Ground-state energy of soft matter in 7 dimensions with the harmonic contact repulsion max(0, 1 − r/2)²

Identical classical particles lie in 7 dimensions at mean density 1, with the pair energy v(r) = max(0, 1 − r/2)². They may coincide. Bound e₀, the infimum of the energy per particle e over all periodic configurations, with any cell and any number of particles in it.

Bounds are rounded outwards (lower ones down, upper ones up). Unless stated otherwise, gaps come from the printed bounds.

Poisson summation gives, for any smooth and rapidly falling radial h,
e = [ĥ(0) − h(0)]/2 + ½ Σ n (v − h)(r) + ½ Σ m ĥ(k),
where n is the mean number of partners at distance r, m ≥ 0 is the Bragg intensity at |k| > 0 (1 for each reciprocal vector of a lattice), and transforms use exp(−2πik·x). The first term is Cohn and Kumar's bound if h ≤ v and ĥ ≥ 0. Numerically v̂(0) = 16.80, and v̂ dips to −0.045 at k = 0.89, so h = v isn't allowed. The E₇* crystal has its first Bragg shell at 1.346, and putting that at the dip would take (1.346/0.89)⁷ = 18 particles per site.

The best trial crystal from a wider scan, and four of its rivals, with each pair on a site costing v(0) = 1. Both v and e use the unrounded r, and e covers all shells, with the tail bounded.
crystal | per site | first three r (n) on other sites | v(r) | e, at most
D₇⁺ | 11 | 1.863 (704), 1.992 (924), 2.728 (4928) | 0.00467, 1.61×10⁻⁵, 0 | 6.66
E₇ | 13 | 1.942 (1638), 2.746 (9828), 3.363 (26936) | 0.000854, 0, 0 | 6.70
D₇⁺ | 10 | 1.838 (640), 1.965 (840), 2.691 (4480) | 0.00655, 0.000305, 0 | 6.73
E₇ | 12 | 1.919 (1512), 2.715 (9072), 3.325 (24864) | 0.00162, 0, 0 | 6.73
D₇⁺ | 12 | 1.887 (768), 2.017 (1008), 2.762 (5376) | 0.00321, 0, 0 | 6.74

A certificate of degree 3. With x = 0.5πr² and y = πk²/0.5, the transform takes x, x², x³ times e⁻ˣ to 3.5 − y, 15.75 − 9y + y², 86.625 − 74.25y + 16.5y² − y³ times 0.5^(−7/2) e⁻ʸ. So
h = (0.791 + 0.06x + 0.0944x² − 0.0202x³) e⁻ˣ has
ĥ = 0.5^(−7/2) (0.737975 + 0.59025y − 0.2389y² + 0.0202y³) e⁻ʸ.
Interval arithmetic proves h ≤ v and ĥ ≥ 0. It's nearly tight at r = 0.49 (v = 0.5700, h = 0.5665), r = 1.96 (v = 0.0004000, h = 0.0003638) and k = 0.99 (ĥ = 0.00073). With ĥ(0) = 8.3492 it gives e₀ ≥ 3.7.

Higher degrees, verified in the same way, with the best of five widths. Gaps are relative to the correlation energy, 1.74, by which the upper bound undercuts the 8.4 of uncorrelated particles. The shells (uncertified) are the first with a weight over 0.001 in the relaxed optimum, the cheapest n, m ≥ 0 that obey Poisson's formula to that degree. No configuration need have them.
degree | x/πr² | r (n) | k (m) | lower bound | gap | seconds (for that width)
3 | 0.5 | 0.493 (12.5), 1.965 (2014) | 0.994 (128) | 3.86 | 161% | 0.05
7 | 0.5 | 0.479 (15.1), 1.959 (1769), 2.851 (1.57×10⁴) | 0.941 (104), 1.451 (673) | 4.73 | 111% | 0.05
15 | 0.8 | 0.425 (14.8), 1.959 (1741), 2.752 (9116) | 0.936 (109), 1.391 (603) | 4.94 | 99% | 0.1
27 | 1.2 | 0.288 (0.33), 0.42 (14.3), 1.958 (1734) | 0.936 (110), 1.388 (606) | 4.96 | 98% | 0.2
41 | 1.2 | 0.288 (0.77), 0.425 (13.9), 1.958 (1735) | 0.936 (110), 1.388 (611) | 4.96 | 98% | 0.3
So 4.96 ≤ e₀ ≤ 6.66.

The gap, from unrounded values, shell by shell in the best trial state:
shell | n or m | share of gap
r = 0 | 10 | 27.8%
r = 1.863 | 704 | 27.1%
r = 1.992 | 924 | 5.1%
k = 0.939 | 64 | under 0.1%
k = 1.004 | 84 | 10.8%
k = 1.375 | 448 | 0.2%
Farther shells supply 29.0%.

The last h also proves e₀ ≥ 5.42ρ − 0.46 at every density ρ. If no two particles are closer than r₀, h ≤ v is only needed beyond it, and degree 41 gives e ≥ 4.97 for r₀ = 0.3, e ≥ 5.04 for r₀ = 0.5 and e ≥ 6.25 for r₀ = 0.7. That isn't enough to prove that particles must cluster.